Fermions at fillings 1/3, 3/7 and 3/5 of the lowest Landau level, with V₃ = 1, V₅ = 1 and V₇ = 0.1

Spin-polarized fermions on the infinite plane are confined to the lowest Landau level, with ν particles per flux quantum. A pair with relative angular momentum m costs Vₘ, with V₃ = 1, V₅ = 1 and V₇ = 0.1, and all others zero. We bound e, the least energy per particle, in this projected model.

Bounds are rounded outwards: lower ones down, and upper ones (the trial states' energies) up. Gaps and percentages come from the printed numbers.

The guiding centres Rⱼ have a structure factor s = ⟨|Σⱼ exp(ik·Rⱼ)|²⟩/N ≥ 0, averaged over angles and without the mean density's peak. Write x = k² and [f] = ∫s f exp(−x/2) dx. A particle has on average aₘ = 2ν − 2(−1)ᵐ + [Lₘ] ≥ 0 partners of relative angular momentum m, with Laguerre's Lₘ(x). The statistics make aₘ = 0 for even m. Pairs of holes can't be negative in number either, so aₘ ≥ 8 − 4/ν for odd m. With U = L₃ + L₅ + 0.1L₇ = 21/10 − (87/10)x + (151/20)x² − (29/12)x³ + (17/48)x⁴ − (31/1200)x⁵ + (7/7200)x⁶ − (1/50400)x⁷, e = ½ΣVₘaₘ = 2.1ν + 2.1 + [U]/2. Since s ≥ 0, any W ≤ U has [W] ≤ [U]. A certificate is a W whose moment the constraints bound from below. Interval arithmetic proves each inequality for all x > 0.

Those are the pair constraints. For three-fermion operators O, ⟨O†O + OO†⟩ ≥ 0 gives matrix conditions on the same unknowns. T2 is for a pair with odd m and a hole with angular momentum j about it, up to some m + j. Its diagonal is aₘ/4 + [ψ] ≥ 1, where ψ = 2(i!/(i + l)!) xˡ Lᵢ⁽ˡ⁾(x)² exp(−x/2), i = min(m, j) and l = |m − j|. T1 is for three particles, up to some total angular momentum, and starts with 3a₁ + a₃ ≥ 16 − 16/(3ν).

ν = 1/3. No short certificate was found that gains much.

ν = 3/7. Use T2 for m = 1 and j = 1, with ψ = 2(1 − x)² exp(−x/2). The optimum with pair constraints alone violates it, with a₁/4 + [ψ] = 0.736.
W = −1.854L₀ + 0.53925L₁ − 0.693L₂ − 0.786L₄ + 0.519L₅ − 0.246L₆ − 0.028L₈ + 0.005L₁₀ + 0.003L₁₁ + 2.157ψ = −2.54075 + 3.01275x − 4.303x²/2 + 3.347x³/6 − 1.801x⁴/24 − 0.121x⁵/120 + 1.406x⁶/720 − 1.366x⁷/5040 + 0.692x⁸/40320 − 0.215x⁹/362880 + 0.038x¹⁰/3628800 − 0.003x¹¹/39916800 + 2.157ψ ≤ U

x | 0.5 | 0.7 | 1 | 2 | 4 | 6.6 | 13.1
U | −0.643 | −1.039 | −1.137 | 0.466 | 1.304 | −3.187 | −185
W | −0.667 | −1.039 | −1.196 | −0.210 | 0.337 | −3.198 | −185

So [W] = −7.1695 + 5.0815ν + 0.519a₅ + 0.003a₁₁ + 2.157(a₁/4 + [ψ] − 1), and e ≥ 3 − 17471/7000 = 3529/7000.

ν = 3/5. Use T2 for m = 1 and j = 1, with ψ = 2(1 − x)² exp(−x/2). The optimum with pair constraints alone violates it, with a₁/4 + [ψ] = 0.832.
W = −1.761L₀ + 0.53725L₁ − 0.785L₂ − 0.754L₄ + 0.618L₅ − 0.155L₆ + 0.1L₇ + 2.149ψ = −2.19975 + 1.18875x + 0.646x²/2 − 3.564x³/6 + 3.511x⁴/24 − 1.788x⁵/120 + 0.545x⁶/720 − 0.1x⁷/5040 + 2.149ψ ≤ U

x | 0.5 | 1.2 | 2 | 4 | 7.2 | 10 | 15
U | −0.643 | −0.971 | 0.466 | 1.304 | −3.693 | −14.42 | −589
W | −0.753 | −0.972 | 0.209 | −0.089 | −3.701 | −18.22 | −593

So [W] = −55117/15000 + 0.618(a₅ − 4/3) + 0.1(a₇ − 4/3) + 2.149(a₁/4 + [ψ] − 1), and e ≥ 3.36 − 55117/30000 = 45683/30000.

Upper bounds come from Hartree–Fock states. Uniform occupation gives 2νΣVₘ, and each density wave adds its direct energy less its exchange. Laughlin's 1/p state has aₘ = 0 for m < p, so its energy is at most the largest that the constraints then allow. Each crystal starts as named and is iterated towards self-consistency, which changes its pattern where marked. Two crystals that converged poorly are left out.

State | ν = 1/3 | ν = 3/7 | ν = 3/5
uniform occupation | 1.400 | 1.800 | 2.520
stripes | 0.765 (period 6.8) | 1.118 (period 7) | 2.066 (period 6.9)
triangular Wigner crystal | 1.591 (relaxed to another pattern) | – | –
triangular crystal of 2-particle bubbles | 0.810 | 1.582 | 2.314 (of holes)
triangular crystal of 3-particle bubbles | 0.574 | 1.216 | 2.074 (of holes)
triangular crystal of 4-particle bubbles | 0.722 | 1.188 | 2.080 (of holes)
Laughlin fluid | 2.706 (1/3) | – | –
domains of Laughlin's 1/3 and 2/3 | – | 3.038 | 3.370

Optimized lower bounds follow, first from the pair constraints up to a given m, and last with one group of them left out.

Constraints | ν = 1/3 | ν = 3/7 | ν = 3/5 | Time
m ≤ 7 | 0 | 0.004 | 1.400 | 0.02 s
m ≤ 11 | 0 | 0.257 | 1.483 | 0.05 s
m ≤ 15 | 0 | 0.260 | 1.484 | 0.09 s
m ≤ 19 | 0 | 0.261 | 1.484 | 0.1 s
pairs and T1 to 15 | 0 | 0.562 | 1.639 | 0.2 s
pairs and T2 to 4 | 0.139 | 0.542 | 1.678 | 0.08 s
pairs and T2 to 10 | 0.197 | 0.658 | 1.729 | 0.3 s
pairs and T1 to 15 and T2 to 16 | 0.230 | 0.757 | 1.790 | 0.8 s
m ≤ 19 without aₘ ≥ 0 | −0.634 | 0.057 | 1.484 | –
m ≤ 19 without hole pairs | – | – | 1.299 | –

With gaps relative to the best trial energy:
At ν = 1/3, 0.230 ≤ e ≤ 0.574 (60%); T1 and T2 close 40% of the gap that pairs leave.
At ν = 3/7, 0.757 ≤ e ≤ 1.118 (32%); T1 and T2 close 58% of the gap that pairs leave.
At ν = 3/5, 1.790 ≤ e ≤ 2.066 (13%); T1 and T2 close 53% of the gap that pairs leave.

The first amplitudes at the relaxations' optima are uncertified, and 0 means under 0.0005. They're left out for ν = 1/3.

m | 1 | 3 | 5 | 7
ν = 3/7: aₘ with pair constraints | 2.21 | 0.14 | 0 | 3.82
with T1 and T2 | 1.79 | 0.91 | 0.31 | 2.97
in the best trial state | 1.89 | 1.06 | 1.04 | 1.33
ν = 3/5: aₘ with pair constraints | 2.82 | 1.33 | 1.33 | 3.02
with T1 and T2 | 2.46 | 1.84 | 1.42 | 3.28
in the best trial state | 2.48 | 1.96 | 1.95 | 2.15